Two qubits with YY coupling, and two modes with bond and transverse coupling

With Pauli matrices X, Y, Z and untruncated oscillators a and b, in units of a's quantum,
H = Y₁Y₂ + a†a + 1.5b†b + 0.5Y₁Y₂(a + a†) + 0.6X₂(b + b†).
Bound the ground energy E from below, by sums of squares and by constraints on the ground state's moments.

Bounds are rounded outwards (lower ones down, upper ones up). Gaps and percentages come from the printed numbers, unless stated otherwise.

H is real and commutes with Y₁, Y₂(−1)^(b†b) and X₁X₂. A Ritz state with up to 8 quanta gives E ≤ −1.33716358, which is S ≈ 0.337 below the uncoupled level at −1.000. Dropping the squares A†A with A = 0.5Y₁Y₂ + a and 1.5A†A with A = 0.4X₂ + b leaves −0.49 + Y₁Y₂, so E ≥ −1.4900, a gap of 0.45 S.

Any other squares A†A may be dropped too, if what remains acts on the qubits alone. Letting A combine a, a†, b, b† and qubit operators of the same symmetry gives −1.3611, closing 84% of that gap. Further terms in A, the best pair first, with the runners-up in brackets:
iY₁Z₂b and iY₁Z₂b†: −1.3435, 96% closed (in their place, the pair with iY₁Z₂a would reach about −1.3435 and that with X₂b −1.3449).
Y₁Y₂a and Y₁Y₂a†: −1.3397, 98% closed (in their place, the pair with X₂b would reach about −1.3400 and that with Y₁Y₂b −1.3415).
X₂b and X₂b†: −1.33735, 99.9% closed (in their place, the pair with Y₁Y₂b would reach about −1.33962 and that with X₂a −1.33964).

Pruned and rounded, such a certificate is H = R + Σ Qᵢⱼvᵢ†vⱼ, with Q positive semidefinite and given by its lower triangle:
v = (1, Y₁Y₂, a, a†, iY₁Z₂b, iY₁Z₂b†),
Q = [0.477; 0.5, 0.812; −0.017, 0.467, 0.994; 0.017, 0.033, 0, 0.006; −0.14, −0.416, −0.003, −0.087, 1.448; −0.14, −0.184, −0.087, −0.003, 0, 0.052].
Expanding reproduces H's terms with oscillators, here up to adjoints:
X₂b: 0.416 + 0.184 = 0.6
Y₁Y₂a: 0.467 + 0.033 = 0.5
a†a: 0.994 + 0.006 = 1
b†b: 1.448 + 0.052 = 1.5
a: −0.017 + 0.017 = 0
iY₁Z₂b: −0.14 + 0.14 = 0
iY₁Z₂ab: 0.087 − 0.087 = 0
iY₁Z₂b†a: 0.003 − 0.003 = 0
What remains is R = −1.347, so E ≥ −1.347. This short version closes 94% of the first gap.

Allowing every A that is linear in the oscillators is the same as minimizing ⟨H⟩ over moments of degree 2 with all ⟨A†A⟩ ≥ 0, and gives −1.33735. An eigenstate also has ⟨[H, O]⟩ = 0, which that optimum violates. For example, with shares from unrounded bounds:
[H, Y₁Y₂a] = −0.5 − Y₁Y₂a + 1.2i(Y₁Z₂ab + Y₁Z₂b†a) has the mean 8.6e-4. Imposed alone, it closes under 1% of what is left.
[H, X₂b] = −0.6 − 1.5X₂b − 2iY₁Z₂b − i(Y₁Z₂ab + Y₁Z₂a†b) has the mean 0.0013. Imposed alone, it closes under 1% of what is left.
[H, iY₁Z₂b] = 0.6Y₁Y₂ − 2X₂b − 1.5iY₁Z₂b − X₂ab − X₂a†b + 1.2(Y₁Y₂b² + Y₁Y₂b†b) has the mean −6.6e-4. Imposed alone, it closes under 1% of what is left.
A ground state has ⟨O†[H, O]⟩ ≥ 0 as well, since O cannot lower its energy. The cases that limit the fourth moments are
O = a²: ⟨Y₁Y₂a†²a + 2a†²a²⟩ ≤ 0.
O = ab: ⟨0.6X₂a†b†a + 0.5Y₁Y₂a†b†b + 2.5a†b†ab⟩ ≤ 0.
O = b²: ⟨1.2X₂b†²b + 3b†²b²⟩ ≤ 0.

In the table O runs over the products whose commutator fits the degree, and ⟨Oᵢ†[H, Oⱼ]⟩ is a positive matrix.
constraints | moments | lower bound | gap/S | time
degree 2: squares | 17 | −1.33735 | 5.5e-4 | 10 ms
and [H, O] | 17 | −1.33732 | 4.6e-4 | 10 ms
and O†[H, O] | 17 | −1.33732 | 4.6e-4 | 20 ms
degree 4: squares alone | 75 | −1.33735 | 5.5e-4 | 40 ms
and O†[H, O] for O = a², ab, b² | 75 | −1.3371674 | 1.1e-5 | 40 ms
and [H, O] | 75 | −1.3371661 | 7.5e-6 | 40 ms
and O†[H, O] | 75 | −1.33716359* | 3.0e-8 | 80 ms
*Proved, but the solver was too inaccurate to tell whether these constraints give more.
Squares of degree 4 alone gain nothing, as their quartic terms cannot cancel. The solver's residuals are bounded with the ground state's ‖aᵏψ‖ ≤ 0.5ᵏ and ‖bᵏψ‖ ≤ 0.4ᵏ, which follow from taking those powers for O. Maximizing ⟨H⟩ under the last row's constraints gives E ≤ −1.3371635 with no trial state.

With ⟨H⟩ held below the Ritz bound, the sixth row encloses these moments of the equal mixture of ground states:
moment | first row's optimum (uncertified) | proved
⟨Y₁Y₂⟩ | −0.956 | [−0.9568, −0.9567]
⟨X₂b⟩ | −0.152 | [−0.1516, −0.1515]
⟨Y₁Y₂a⟩ | −0.466 | [−0.4662, −0.4661]
⟨a²⟩ | 0.233 | [0.2330, 0.2331]
⟨a†a⟩ | 0.230 | [0.2297, 0.2298]
⟨b†b⟩ | 0.025 | [0.0252, 0.0253]